Casimir inequalities for a spin-(1, ½) Heisenberg strip with two sites, one triangle and five squares per cell

Each cell n ∈ ℤ has spins aₙ and bₙ of lengths 1 and ½ (ħ = 1), and

H = Σₙ [aₙ·aₙ₊₁ + aₙ·bₙ₊₁ + bₙ·aₙ₊₂ + aₙ·aₙ₊₂ + bₙ·bₙ₊₂].

Bound the ground-state energy per cell, e, in exact rationals by adding angular momenta.

Bounds and percentage ranges are rounded outwards (lower ends down, upper ends up), but a fraction's decimal after ≈ is rounded to the nearest. The gap and percentages come from the printed bounds.

Averaged over n, let x = ⟨aₙ·aₙ₊₁⟩, y = ⟨aₙ·bₙ₊₁ + bₙ·aₙ₊₂⟩/2, z = ⟨aₙ·aₙ₊₂⟩ and u = ⟨bₙ·bₙ₊₂⟩, so that e = x + 2y + z + u. A block here is two groups of spins, with one coupling inside each and one between them. The pairs in a group of total length A add up to [A(A + 1) − Σs(s + 1)]/2, and groups of lengths A ≥ B have a scalar product in [−B(A + 1), AB]. A block's lowest level, averaged over its images under the lattice's symmetries, is a linear inequality on the means, and a linear program combines these.

Single bonds give x ≥ −2, y ≥ −1, z ≥ −2 and u ≥ −3/4, so e ≥ −2 − 2 − 2 − 3/4 = −27/4 = −6.75.

Blocks of three spins:
- With a₁ + a₃ of length 0, 1 or 2, a₂·(a₁ + a₃) + 2 a₁·a₃ is at least 0 − 4 = −4, −2 − 2 = −4 or −3 + 2 = −1, so x + z ≥ −2 (the last optimum had −4).
- b₂·(a₁ + a₄) ≥ −½×(2 + 1), so y ≥ −3/4 (was −1).
- b₃·(b₁ + a₂) ≥ −½×(3/2 + 1), so y + u ≥ −5/4 (was −7/4).
Then e = (x + z) + y + (y + u) ≥ −2 − 3/4 − 5/4 = −4. An optimal point is x = −1, y = −3/4, z = −1, u = −1/2.

Blocks of four spins:
- With a₂ + a₃ of length 0, 1 or 2, 2 (a₁ + a₄)·(a₂ + a₃) + 3 a₂·a₃ is at least 0 − 6 = −6, −6 − 3 = −9 or −12 + 3 = −9, so 7x + 4z ≥ −9 (was −11).
- a₃·(a₁ + b₁ + a₅) ≥ −1×(5/2 + 1), so y + 2z ≥ −7/2.
- b₂·(a₁ + a₄ + b₄) ≥ −½×(5/2 + 1), so 2y + u ≥ −7/4 (was −2).
- b₃·(b₁ + a₂ + b₅) ≥ −½×(2 + 1), so y + 2u ≥ −3/2 (was −7/4).
Then e = (1/7)(7x + 4z) + (3/14)(y + 2z) + (6/7)(2y + u) + (1/14)(y + 2u) ≥ −9/7 − 3/4 − 3/2 − 3/28 = −51/14 ≈ −3.6429. An optimal point is x = −10/21, y = −2/3, z = −17/12, u = −5/12.

Blocks of five spins:
- a₃·(a₁ + b₁ + b₄ + a₅) ≥ −1×(3 + 1), so y + z ≥ −2 (was −25/12).
- b₃·(b₁ + a₂ + a₅ + b₅) ≥ −½×(3 + 1), so y + u ≥ −1 (was −13/12).
Then e = (1/7)(7x + 4z) + (3/7)(y + z) + (3/7)(y + u) + (4/7)(2y + u) ≥ −9/7 − 6/7 − 3/7 − 1 = −25/7 ≈ −3.5714. An optimal point is x = −4/7, y = −3/4, z = −5/4, u = −1/4. Such blocks of six gain nothing in x, y, z and u alone.

Bring in the uncoupled p = ⟨aₙ·aₙ₊₃⟩ and q = ⟨aₙ·aₙ₊₄⟩, which must cancel in the end:
- With a₁ + a₂ + a₄ + a₅ of length 0, 1, 2, 3 or 4, 3 a₃·(a₁ + a₂ + a₄ + a₅) + a₁·a₂ + a₁·a₄ + a₁·a₅ + a₂·a₄ + a₂·a₅ + a₄·a₅ is at least −4, −9, −10, −10 or −9, so 8x + 7z + 2p + q ≥ −10.
- With a₁ + a₂ of length 0, 1 or 2, −2 a₅·(a₁ + a₂) + a₁·a₂ is at least 0 − 2 = −2, −2 − 1 = −3 or −4 + 1 = −3, so x − 2p − 2q ≥ −3.
- a₁·a₄ ≤ 1×1, so p ≤ 1.
Then e = (2/17)(8x + 7z + 2p + q) + (1/17)(x − 2p − 2q) + (3/17)(y + z) + (3/17)(y + u) + (14/17)(2y + u) − (2/17)p ≥ −20/17 − 3/17 − 6/17 − 3/17 − 49/34 − 2/17 = −117/34 ≈ −3.4412. An optimal point is x = −15/34, y = −3/4, z = −5/4, u = −1/4, p = 1, q = 19/68.

Bring in the uncoupled r = ⟨aₙ·bₙ + bₙ·aₙ₊₁⟩/2 and t = ⟨aₙ·bₙ₊₃ + bₙ·aₙ₊₄⟩/2, which must cancel in the end:
- With a₁ + a₂ and b₁ + a₅ of lengths (0, ½), (0, 3/2), (1, ½), (1, 3/2), (2, ½) or (2, 3/2), −4 (a₁ + a₂)·(b₁ + a₅) + 3 a₁·a₂ + 2 b₁·a₅ is at least −8, −5, −7, −8, −3 or −8, so 3x − 4p − 4q − 8r + 2t ≥ −8.
- With a₁ + a₂ of length 0, 1 or 2, −4 b₁·(a₁ + a₂) + a₁·a₂ is at least 0 − 2 = −2, −2 − 1 = −3 or −4 + 1 = −3, so x − 8r ≥ −3.
- With a₁ + b₁ + a₅ of length ½, 3/2 or 5/2, 5 a₃·(a₁ + b₁ + a₅) + 2 (a₁·b₁ + a₁·a₅ + b₁·a₅) is at least −5 − 4 = −9, −25/2 − 1 = −27/2 or −35/2 + 4 = −27/2, so 5y + 10z + 2q + 2r + 2t ≥ −27/2.
- With a₁ + a₄ + b₄ of length ½, 3/2 or 5/2, 5 b₂·(a₁ + a₄ + b₄) + a₁·a₄ + a₁·b₄ + a₄·b₄ is at least −15/4 − 2 = −23/4, −25/4 − 1/2 = −27/4 or −35/4 + 2 = −27/4, so 10y + 5u + p + r + t ≥ −27/4.
- With a₄ + b₄ of length ½ or 3/2, −3 a₁·(a₄ + b₄) + 2 a₄·b₄ is at least −3/2 − 2 = −7/2 or −9/2 + 1 = −7/2, so −3p + 2r − 3t ≥ −7/2.
Then e = (209/1913)(8x + 7z + 2p + q) + (241/3826)(x − 2p − 2q) + (29/3826)(3x − 4p − 4q − 8r + 2t) + (77/1913)(x − 8r) + (45/1913)(5y + 10z + 2q + 2r + 2t) + (225/1913)(y + u) + (1688/9565)(10y + 5u + p + r + t) + (761/9565)(−3p + 2r − 3t) ≥ −2090/1913 − 723/3826 − 116/1913 − 231/1913 − 1215/3826 − 225/1913 − 11394/9565 − 5327/19130 = −12885/3826 ≈ −3.3677.

All two-group blocks of up to six among nine consecutive spins (ordered a₁, b₁, a₂, …), with 12 unknowns, give e ≥ −3.2260 from 12 inequalities, a separate certificate that is not printed. The uncoupled p, q, r and t were picked with hindsight, by trying subsets of the means in this program's certificate.

From above, take products of blocks in which two groups at full length are coupled to their least total spin. The projection theorem gives the moments, and a bond between blocks has their product. Periods of 1, 2, 3 and 4 cells were searched.
- Single spins, repeated every three cells: point a₁, b₁, a₂ up and b₂, a₃, b₃ down. Then x = (1 − 2×1)/3 = −1/3, y = −1/2, z = (−2×1 + 1)/3 = −1/3 and u = (−2×1/4 + 1/4)/3 = −1/12, so e ≤ −7/4 = −1.75.
- Pairs, repeated every three cells: couple a₃ with b₁ to total spin ½, pointing down, so that ⟨b₁·a₃⟩ = −1, ⟨aᶻ₃⟩ = −2/3 and ⟨bᶻ₁⟩ = 1/6; point a₁, b₃ up and a₂, b₂ down. Then x = (−1 + 2/3 − 2/3)/3 = −1/3, y = (−4×1/2 − 1/9 − 1)/6 = −14/27, z = (−2/3 − 1 + 2/3)/3 = −1/3 and u = (1/12 − 1/12 − 1/4)/3 = −1/12, so e ≤ −193/108 ≈ −1.7870.
- Up to four spins, repeated every four cells: couple b₃ + a₄ + a₇ (spin 5/2) with a₅ to total spin 3/2, pointing up, so that, for example, ⟨b₃·a₅⟩ = −7/10, ⟨a₄·a₅⟩ = −7/5, ⟨bᶻ₃⟩ = 21/50, ⟨aᶻ₄⟩ = 21/25 and ⟨aᶻ₅⟩ = −3/5; couple a₆ + b₆ (spin 3/2) with b₄ to total spin 1, pointing down, so that ⟨b₄·a₆⟩ = −5/6, ⟨b₄·b₆⟩ = −5/12, ⟨aᶻ₆⟩ = −5/6, ⟨bᶻ₆⟩ = −5/12 and ⟨bᶻ₄⟩ = 1/4; point b₁ down. Then x = (1/2 − 7/10 + 441/625 − 7/5)/4 = −559/2500, y = (1/4 − 2×7/20 + 21/100 − 2×21/50 − 7/10 − 5/6)/8 = −49/150, z = (−7/5 − 2×7/10 − 63/125)/4 = −413/500 and u = (−2×21/100 − 5/48 − 5/12)/4 = −1129/4800, so e ≤ −232577/120000 ≈ −1.9381.

Numerically, weighted clusters of 10 spins certify e ≥ −3.061 (0.9 s for the best cluster tried), and a matrix-product state of bond dimension 32 certifies e ≤ −2.798 (1 s). The gap between the rational bounds −3.2260 (from all two-group blocks) and −232577/120000 is 1.29, about 46% of |e| ≈ 2.798. By the numerical bounds, the rational lower bound's own error is 12 to 34% of that gap.

The matrix-product state has x = −0.3889, y = −0.6031, z = −0.9559, u = −0.2478, p = 0.6759, q = 0.2546, r = 0.2885 and t = 0.3849 (uncertified). Its excess over −12885/3826, which includes its own error, is the sum of each inequality's slack times its multiplier:

inequality | slack | multiplier | product
8x + 7z + 2p + q ≥ −10 | 1.8039 | 209/1913 | 0.1971
x − 2p − 2q ≥ −3 | 0.7501 | 241/3826 | 0.0472
3x − 4p − 4q − 8r + 2t ≥ −8 | 1.5731 | 29/3826 | 0.0119
x − 8r ≥ −3 | 0.3031 | 77/1913 | 0.0122
5y + 10z + 2q + 2r + 2t ≥ −27/2 | 2.7815 | 45/1913 | 0.0654
y + u ≥ −1 | 0.1491 | 225/1913 | 0.0175
10y + 5u + p + r + t ≥ −27/4 | 0.8293 | 1688/9565 | 0.1464
−3p + 2r − 3t ≥ −7/2 | 0.8946 | 761/9565 | 0.0712

These products, from the rounded means, add up to 0.5689.

With coupling J on the u bonds, e = x + 2y + z + Ju. Keep to coupled pairs. Other blocks then matter too:
- a₃·(a₁ + a₅) ≥ −1×(2 + 1), so z ≥ −3/2.

J | optimal x, y, z, u | e ≥
0 to 11/7 | −4/7, −3/4, −5/4, −1/4 | −93/28 − (1/4)J
11/7 to 4 | −3/7, −1/2, −3/2, −1/2 | −41/14 − (1/2)J